Hydrogen in a hard sphere with an electric field and a magnetic field

In atomic units and without spin, H = ½(p + A)² − 1/r + 6z, with A = 5(−y, x, 0), in the continuum ball r < 1, with ψ = 0 at its wall. Enclose E, the lowest level with L_z = 0. Levels are counted within that sector.

Bounds are rounded outwards (lower ones and floors down, upper ones up). Gaps come from the printed numbers.

Split off U = 6z + 12.5(x² + y²), which is at least −6 in the ball. The rest, including 5L_z, separates, and local energies bound its first levels:
level | orbital | at least | with U = −6
1 | 1s | 2.37 | −3.63
2 | 2p | 8.22 | 2.22
3 | 3d | 14.96 | 8.96
4 | 2s | 16.57 | 10.57

Try f = (1 − r)Y(0, 0), where Y(ℓ, m) are normalized spherical harmonics with Condon–Shortley signs.
  zY(0, 0) = r[(√3/3)Y(1, 0)], and ⟨r⟩ = 1/2.
  (x² + y²)Y(0, 0) = r²[(2/3)Y(0, 0) − (2√5/15)Y(2, 0)], and ⟨r²⟩ = 2/7.
With ⟨½p²⟩ = 5 and ⟨1/r⟩ = 5/2, E ≤ 5 − 2.5 + 50/21 ≤ 4.89, and the variance is 16.19. Temple's bound E ≥ ⟨H⟩ − variance/(ρ − ⟨H⟩) needs a floor ρ under level 2 but above ⟨H⟩, and 2.22 is too low.

To raise it, replace U by sU − 6(1 − s), so that every level rises with s. A floor ρ for one level then stays valid at larger s. There, each negative root of (H − ρ)v = μ(H − ρ)²v in a basis gives a floor ρ + 1/μ for one of the levels below (Lehmann). With 105 polynomials, and each s chosen beforehand from their Ritz values:
s | floor used | new floors, from level 1 | seconds, given the matrices
0.15 | 10.57 for level 4 | −2.43, 3.38, 10.23 | 0.005
1 | 10.23 for level 3 | 3.71, 9.74 | 0.005
With ρ = 9.74 as the floor for level 2, the single function f gives about 4.881 − 16.19/4.859, so E ≥ 1.5. Four orthogonal functions, each normalized, do better:
function | row of H | row of H² | coefficient
(1 − r)Y(0, 0) | 4.881, 2.898, 1.852, −1.286 | 40.016, 93.399, 30.398, −32.652 | 20
(1 − r)(r − 1/2)Y(0, 0) | 2.898, 20.278, 1.225, −1.361 | 93.399, 585.081, 48.582, −66.287 | −3
r(1 − r)Y(1, 0) | 1.852, 1.225, 10.833, 2.000 | 30.398, 48.582, 168.826, 57.636 | −1
r²(1 − r)Y(2, 0) | −1.286, −1.361, 2.000, 19.530 | −32.652, −66.287, 57.636, 549.349 | 1
That mixture has ⟨H⟩ ≈ 1703.501/411 ≈ 4.145, ⟨H²⟩ ≈ 8834.366/411 ≈ 21.495 and variance 4.31, so 3.37 ≤ E ≤ 4.15.

Lehmann's lower bound is Temple's for the best mixture. Here it and Ritz's upper bound use polynomials in r, x, y and z that vanish at the wall, and Δ ≈ 6.03 is the distance to level 2.
degree | functions | Lehmann from 9.74 | Ritz | gap/Δ | seconds, given the matrices
1 | 1 | 1.5 | 4.9 | 0.56 | 0.004
2 | 3 | 3.34 | 3.98 | 0.11 | 0.004
3 | 6 | 3.48 | 3.77 | 0.048 | 0.004
4 | 10 | 3.7102 | 3.7187 | 0.0014 | 0.005
5 | 15 | 3.7109 | 3.7140 | 5.1e-4 | 0.004
7 | 28 | 3.713315 | 3.713369 | 9.0e-6 | 0.005
9 | 45 | 3.71336599 | 3.71336622 | 3.8e-8 | 0.005
The first floor, 2.22, is below E itself.

The best function has ⟨z⟩ ≈ −0.177 (f has 0) and ⟨x² + y²⟩ ≈ 0.133 (f has 0.190), and its largest weights are 0.9006 on Y(0, 0), 0.0848 on Y(1, 0), 0.0137 on Y(2, 0), 8.1e-4 on Y(3, 0) and 5.7e-5 on Y(4, 0) (uncertified).

Scaling the applied fields:
factor | steps in s | level 2's floor before | after | lower | upper
0.1 | 1 | 7.62 | 8.23 | 2.3898 | 2.3899
0.3 | 1 | 6.42 | 8.37 | 2.5147 | 2.5148
0.7 | 1 | 4.02 | 9.00 | 3.0875 | 3.0876
1 | 2 | 2.22 | 9.74 | 3.7133 | 3.7134
1.3 | 3 | 0.42 | 10.64 | 4.4212 | 4.4213